Eight spin-½ bosons on Haldane's sphere at 2l = 5 with V₀, V₁, V₂ and V₃ repulsion, total spin 1

N = 8 spin-½ bosons share the 6 orbitals of one Landau level on a sphere, a finite shell with l = 5/2. That is one flux quantum below the value 2l = N − 2 of the Moore–Read ν = 1 state. With n_m the number of pairs of angular momentum 2l − m (spin triplets for even m, singlets otherwise), and Haldane's pseudopotentials V_m as coefficients,
H = n₀ + 0.6 n₁ + 0.4 n₂ + 0.2 n₃.
Bound the lowest energy E with total spin S = 1.

Bounds are rounded outwards (lower ones down, upper ones up), and the certificate's constant down. Gaps come from the printed numbers.

The 6 numbers n_m ≥ 0 sum to 28, of which S(S + 1)/2 + 3N(N − 2)/8 = 19 are triplets. Spread evenly over the pair states they give 16.33, the mean energy of all 4,410 states with S = S_z = 1. The best S = 1 vector in 936 occupation states (0.2 s) gives E ≤ 13.16. Gaps to the upper bound are given as shares of the 3.17 gained below that mean.

Minimizing ⟨H⟩ over mean n_m, under conditions that every state obeys, bounds E from below. The rank-k density multipole has the square G_k = 8 + 2 Σ R_k(m) n_m ≥ 0, where the 6j symbol in R_k(m) = 6(−1)^m{5/2 5/2 5−m; 5/2 5/2 k} makes it a polynomial in x = (5 − m)(6 − m)/17.5 − 1: R₁ = x, R₂ = (105 x² + 6 x − 35)/64. The spin density gives G′_k = 24 + 2 (Σ_triplet − 3 Σ_singlet) R_k n_m ≥ 0.
With G₁ alone, the minimum 12.61 has n₀ = 101/14, n₁ = 9 and n₄ = 165/14, where R₁ ≈ 0.714, 0.143, −0.886 and G₁ = 0.
With G₁, …, G₃ alone, the minimum 12.84 has n₀ = 332/63, n₁ = 9, n₂ = 49/9 and n₄ = 58/7, where R₃ ≈ 0.119, −0.452, 0.376, −0.314 and G₁ = G₃ = 0.
Each row gives the bound, and the multipole that its minimum violates most (relative to its constant term), both from unrounded n_m.
conditions | E ≥ | gap | worst multipole | time
G_k, k ≤ 1 | 12.61 | 17% | G₃ = −5.8 | <1 ms
G_k, k ≤ 2 | 12.61 | 17% | G₃ = −5.8 | <1 ms
G_k, k ≤ 3 | 12.84 | 10% | all ≥ 0 | <1 ms
all G_k, G′_k | 12.84 | 10% | all ≥ 0 | <1 ms

A rounded certificate for the full linear program subtracts
0.302 G₁ + 0.04 G₃ + 0.01 (triplets − 19)
from H, leaving the constant −2.5460 and pair energies ≥ 0.5490. So E ≥ 28·0.5490 − 2.5460 ≥ 12.82. The best trial state's excess of 0.34 over that sits, by unrounded values, in G₃ (63%), G₁ (21%) and n₃ (11%), with the other 5% in smaller terms. The unrounded certificate, which isn't printed, proves the stronger 12.84.

In all, 12.84 ≤ E ≤ 13.16, with the lower bound from the unrounded certificate.

The mean n_m at each optimum, and the structure factor from all the unrounded n_m (uncertified):
m | x | spread evenly | linear program | best trial
0 | 0.71 | 9.95 | 5.27 | 6.65
1 | 0.14 | 5.40 | 9.00 | 6.55
2 | −0.31 | 6.33 | 5.44 | 5.21
3 | −0.66 | 3.00 | 0 | 2.45
4 | −0.89 | 2.71 | 8.29 | 7.14
5 | −1.00 | 0.60 | 0 | 0.003
G_k/8 for k = 1, …, 5, linear program: 0, 1.14, 0, 0.98, 2.59.
Best trial: 0.03, 1.47, 0.64, 0.80, 2.18.

The same conditions, spin by spin:
S | E ≥ | E ≤
0 | 12.83 | 13.00
1 | 12.84 | 13.16
2 | 12.86 | 13.09
3 | 12.89 | 13.20
4 | 13.00 | 13.12
No spin is excluded for the ground state. A Zeeman term −B S_z forces S = 4 when B > 0.23.